Free energy of the Ising model with four-spin terms on the dual bow-tie lattice

The infinite dual bow-tie lattice has sites A, B and C in each cell (x,y). The bonds are A–B, A–B(1,0), A–C(0,−1), B–C, B–C(−1,0) and their translates, where a bare letter means cell 0. Each site has a spin + or −, and δᵢⱼ is 1 for equal spins and 0 otherwise. Likewise tᵢⱼₖₗ = 1 marks four spins whose product is +. The Boltzmann weight has a factor (3/2)^δᵢⱼ for each bond and (4/3)^(tᵢⱼₖₗ) for each set of four sites that form a ring of bonds. Z sums these weights on a box of N sites with free boundaries. Bound p = lim (ln Z)/N, which is −βf per site.

Bounds are rounded outwards (lower ones down, upper ones up). Gaps and percentages come from the printed numbers.

The best product state found is uniform. By Gibbs–Bogoliubov, p is at least any state's entropy plus its mean log weight, here ln 2 + (5/6) ln(3/2) + (1/6) ln(4/3), so p ≥ 1.0789.

Order the sites by y, then x, then letter, and write the weight as a product of one factor W per site, which depends on that site and on a few earlier ones, its shield. Summing over the last site turns its W into a number R(shield), and so on backwards, so each site multiplies Z by between min R and max R. Moving a positive factor from some sites in one W to their translates in another leaves p unchanged, and can make R more even. Each site is numbered 0, and its shield 1, 2, … is the first k of its list, but always includes those before the semicolon, with which it interacts.
A: C(0,−1); C(−1,0), A(−1,0), C(1,−1), C(2,−1), C(3,−1), C(−2,0), C(4,−1), C(−3,0), C(5,−1), C(−4,0)
B: A, C(−1,0), B(−1,0), A(−1,0); C(1,−1), C(2,−1), C(−2,0), C(3,−1), C(−3,0), C(4,−1), C(−4,0)
C: B; A, C(1,−1), C(−1,0), C(2,−1), C(−2,0), C(3,−1), C(−3,0), C(4,−1), C(−4,0), C(5,−1)
Shield states are listed up to reversing all spins.

With nothing moved, only the sites that interact with site 0 matter.
A: W = (3/2)^δ₀₁, and R = 3/2 + 1 = 5/2 always.
B: W = (3/2)^(δ₀₁ + δ₀₂ + δ₀₄) · (4/3)^(t₀₂₃₄), so R(++++) = 9/2 + 1 = 11/2, R(+++−) = R(+−++) = R(+−+−) = 9/4 + 2 = 17/4, R(++−+) = 27/8 + 4/3 = 113/24, R(++−−) = R(+−−+) = R(+−−−) = 3 + 3/2 = 9/2.
C: W = (3/2)^δ₀₁, and R = 3/2 + 1 = 5/2 always.
Hence 5/2 × 17/4 × 5/2 ≤ e^(3p) ≤ 5/2 × 11/2 × 5/2, and 1.093 ≤ p ≤ 1.180.

At k = 1, move factors from 3,4 of B to 0,1 of B and 2,3 of B to 0,1 of C.
A: W = (3/2)^δ₀₁, and R = 3/2 + 1 = 5/2 always.
B: W = (3/2)^(δ₀₁ + δ₀₂ + δ₀₄) · (4/3)^(t₀₂₃₄) · (17/16)^(δ₀₁ − δ₃₄) · (11/12)^δ₂₃, so R(++++) = 33/8 + 44/51 = 2035/408, R(+++−) = 3091/768, R(++−+) = 1889/384, R(++−−) = 75/17, R(+−++) = 281/68, R(+−+−) = 35/8, R(+−−+) = 275/64, R(+−−−) = 11/8 + 44/17 = 539/136.
C: W = (3/2)^δ₀₁ · (12/11)^δ₀₁, and R = 18/11 + 1 = 29/11 always.
Hence 5/2 × 539/136 × 29/11 ≤ e^(3p) ≤ 5/2 × 2035/408 × 29/11, and 1.087 ≤ p ≤ 1.165.

At k = 2, move factors from 1,2 of B to 0,2 of A; 2,3 of B to 0,1 of C; 2,4 of B to 0,2 of C and 1,2 of C to 0,1 of B.
A: W = (3/2)^δ₀₁ · (13/12)^δ₀₂, so R(++) = 13/8 + 1 = 21/8, R(+−) = 3/2 + 13/12 = 31/12.
B: W = (3/2)^(δ₀₁ + δ₀₂ + δ₀₄) · (4/3)^(t₀₂₃₄) · (12/13)^δ₁₂ · (17/18)^δ₂₃ · (7/8)^δ₂₄ · (30/29)^δ₀₁, so R(++++) = 4.314, R(+++−) = 3.773, R(++−+) = 3.897, R(++−−) = 4.249, R(+−++) = 4.328, R(+−+−) = 3.779, R(+−−+) = 2.931 + 1.417 = 4.348, R(+−−−) = 1.282 + 2.479 = 3.761.
C: W = (3/2)^δ₀₁ · (18/17)^δ₀₁ · (8/7)^δ₀₂ · (29/30)^δ₁₂, so R(++) = 1044/595 + 29/30 = 1943/714, R(+−) = 27/17 + 8/7 = 325/119.
Hence, rounding outwards, 31/12 × 3.761 × 1943/714 ≤ e^(3p) ≤ 21/8 × 4.348 × 325/119, and 1.091 ≤ p ≤ 1.147.

At k = 3, move factors from 1,2 of A to 3,0 of C; 1,2 of B to 0,2 of A; 1,4 of B to 0,3 of A; 3,4 of B to 0,1 of B; 2,3 of B to 0,1 of C; 2,4 of B to 0,2 of C and 1,2 of C to 0,1 of B.
A: W = (3/2)^δ₀₁ · (64/65)^δ₁₂ · (12/11)^(δ₀₂ + δ₀₃), so R(+++) = 1.7577 + 0.9846 ≈ 2.742, R(++−) = 1.611 + 1.074 = 2.685, R(+−+) = 1.636 + 1.091 = 2.727, R(+−−) = 1.500 + 1.190 = 2.690.
B: W = (3/2)^(δ₀₁ + δ₀₂ + δ₀₄) · (4/3)^(t₀₂₃₄) · (11/12)^(δ₁₂ + δ₁₄) · (20/19)^(δ₀₁ − δ₂₃ − δ₃₄) · (12/13)^δ₂₄ · (51/50)^δ₀₁, so R(++++) = 3.382 + 0.700 = 4.082, R(+++−) = R(+−++) = 2.10375 + 1.74167 ≈ 3.845, R(++−+) = 2.811 + 1.034 = 3.845, R(++−−) = R(+−−+) = 2.805 + 1.306 = 4.111, R(+−+−) = 1.982 + 2.077 = 4.059, R(+−−−) = 1.342 + 2.499 = 3.841.
C: W = (3/2)^δ₀₁ · (65/64)^δ₀₃ · (20/19)^δ₀₁ · (13/12)^δ₀₂ · (50/51)^δ₁₂, so R(+++) = 1.7032 + 0.9804 ≈ 2.684, R(++−) = 1.677 + 0.996 = 2.673, R(+−+) = 1.604 + 1.083 = 2.687, R(+−−) = 1.579 + 1.100 = 2.679.
Hence, rounding outwards, 2.685 × 3.840 × 2.672 ≤ e^(3p) ≤ 2.743 × 4.112 × 2.687, and 1.105 ≤ p ≤ 1.138.

Next, arbitrary moved factors are optimized for each side separately, the lower one by a local search. The upper bound is then the Markov entropy decomposition, which replaces the entropy per site by that of a site given its shield. Gaps are relative to Δ = p − 1.0790, the gain over uniformly random states, which is 0.0415 at the midpoint of the best bounds.
k | shield states | p ≥ | p ≤ | gap/Δ | time
1 | 10 | 1.095 | 1.158 | 152% | 0.08 s
2 | 12 | 1.100 | 1.140 | 96% | 0.09 s
3 | 16 | 1.108 | 1.132 | 58% | 0.1 s
4 | 24 | 1.112 | 1.130 | 43% | 0.1 s
5 | 48 | 1.113 | 1.129 | 39% | 0.1 s
7 | 192 | 1.113 | 1.128 | 36% | 0.2 s
9 | 768 | 1.113 | 1.128 | 36% | 1 s
11 | 3,072 | 1.113 | 1.128 | 36% | 25 s

Adding A(−1,0) for A and C(1,−1) for C at k = 3 divides the gap by 1.7, while adding C(2,−1) for A, C(1,−1) for B and C(2,−1) for C at k = 5 removes 11% of it. At k = 7, the upper bound is 1.180 with nothing moved, no better with one-site factors, 1.129 with pairs, no better with triples and 1.128 with four-site factors, as with all factors.

The local distribution that attains the k = 11 upper bound has, uncertified, ⟨δᵢⱼ⟩ = 0.619 and ⟨tᵢⱼₖₗ⟩ = 0.681, against 0.500 and 0.500 in the product state. With the weight (4/3)^(tᵢⱼₖₗ) changed to w^(tᵢⱼₖₗ), the bounds on p are these.
w | product state ≥ | k = 7 ≥ | k = 7 ≤
11/10 | 1.046 | 1.0810 | 1.0854
6/5 | 1.061 | 1.0955 | 1.1042
5/4 | 1.068 | 1.102 | 1.114
4/3 | 1.078 | 1.113 | 1.128
3/2 | 1.098 | 1.135 | 1.155
5/3 | 1.116 | 1.155 | 1.181
5/2 | 1.183 | 1.238 | 1.284